Pair binding on a seven-site cluster with 15 bonds in the repulsive Hubbard model, over a range of U

The seven sites have one orbital each, and the 15 bonds are 1–2–…–7, 1–3, 1–4, 1–6, 1–7, 2–7, 3–6, 3–7, 4–6 and 4–7. The Hamiltonian is H = −t Σ hᵢⱼ + U Σ nᵢ↑nᵢ↓, where hᵢⱼ = Σσ (c†ᵢσ cⱼσ + h.c.) hops along a bond. Here t = 1, so energies are in units of t.

E(N) is the lowest energy of this finite model with N electrons, and Δ = E(6) + E(4) − 2E(5) is negative when a pair binds. What is its sign throughout 3 ≤ U ≤ 6?

Lower bounds are rounded down, intervals where Δ's sign is proved are rounded inwards, and those that contain a change of sign outwards. Percentages come from the printed intervals.

The one-electron levels are −4.571, −1.115, 0.551, 1 (three times) and 2.135, so five free electrons leave an open shell, with one in the orbital at 0.551. Values on a grid prove nothing in between, but each E is a minimum of functions linear in U, and so is concave. It therefore lies above the chord through any two lower bounds, between their points, and below the straight line ⟨H(U)⟩ of any one trial state, whose slope is that state's number of doubly occupied sites. The lower bounds below come from verified Cholesky factorizations (the numbers of multiplets are 441 for N = 4, 735 for N = 5 and 1225 for N = 6; 2.1 s in all), and the lines from the lowest state at each point, rounded upwards.

U | E(4) ≥ | line above E(4) | E(5) ≥ | line above E(5) | E(6) ≥ | line above E(6)
3 | −10.0279 | −10.9999 + 0.3241U | −8.5926 | −10.1738 + 0.5271U | −7.0962 | −9.0243 + 0.6428U
3.5 | −9.8734 | −10.9031 + 0.2943U | −8.3439 | −9.9843 + 0.4688U | −6.7923 | −8.8017 + 0.5742U
3.8 | −9.7876 | −10.8442 + 0.2781U | −8.2081 | −9.8689 + 0.4371U | −6.6257 | −8.6655 + 0.5369U
4 | −9.7330 | −10.8048 + 0.268U | −8.1227 | −9.792 + 0.4174U | −6.5207 | −8.5745 + 0.5135U
4.3 | −9.6548 | −10.7457 + 0.2538U | −8.0077 | −9.4954 + 0.3461U | −6.3716 | −8.4384 + 0.4807U
4.5 | −9.6050 | −10.7064 + 0.2448U | −7.9398 | −9.4387 + 0.3332U | −6.2775 | −8.3483 + 0.4602U
4.6 | −9.5807 | −10.6868 + 0.2405U | −7.9068 | −9.4104 + 0.327U | −6.2320 | −8.3036 + 0.4504U
5 | −9.4878 | −10.6092 + 0.2243U | −7.7808 | −9.298 + 0.3035U | −6.0594 | −8.1272 + 0.4136U
6 | −9.2814 | −10.4209 + 0.19U | −7.5031 | −9.0256 + 0.2538U | −5.6856 | −7.7095 + 0.3374U

The lines above E(5) from U = 5 and 6 meet at U ≈ 5.480885, at a height of −7.6346. The rival chord, under the mean of E(4) and E(6), is at −7.6341 there and clears both ends too, so Δ > 0 on that whole interval. Between U = 3.8 and 4, the chord under the mean of E(4) and E(6) minus the line −9.8689 + 0.4371U above E(5) goes from 0.00127 to −0.00635, which gives Δ > 0 from 3.8 up to 3.83. Between U = 4 and 3.8, the chord under E(5) minus the line −9.68965 + 0.39075U above the mean of E(4) and E(6) goes from 0.00395 to −0.0033, which gives Δ < 0 from 4 down to 3.892. The points were chosen one at a time, each near the middle of a long stretch that was still open. Using every interval's chords and the lines from its two ends, they decide this much:

point added | proved | share of the range left open
3 and 6 | Δ > 0 on (3, 3.18) and (5.82, 6) | 88%
4 | Δ > 0 on (3, 3.33) and (5.72, 6); Δ < 0 on (3.96, 4.04) | 77%
5 | Δ > 0 on (3, 3.33) and (4.87, 6); Δ < 0 on (3.96, 4.08) | 47%
4.5 | Δ > 0 on (3, 3.33) and (4.79, 6); Δ < 0 on (3.96, 4.15) and (4.41, 4.53) | 38%
3.5 | Δ > 0 on (3, 3.68) and (4.79, 6); Δ < 0 on (3.93, 4.15) and (4.41, 4.53) | 26%
4.6 | Δ > 0 on (3, 3.68) and (4.64, 6); Δ < 0 on (3.93, 4.15) and (4.41, 4.55) | 20%
4.3 | Δ > 0 on (3, 3.68) and (4.64, 6); Δ < 0 on (3.93, 4.55) | 11%
3.8 | Δ > 0 on (3, 3.83) and (4.64, 6); Δ < 0 on (3.89, 4.55) | 5.0%

Δ changes sign somewhere in 3.83 ≤ U ≤ 3.89. Δ changes sign somewhere in 4.55 ≤ U ≤ 4.64. Repulsion alone thus binds a pair here: at U = 4.3, two copies of the cluster gain at least 0.0103 (in units of t) by holding 4 and 6 electrons instead of 5 each.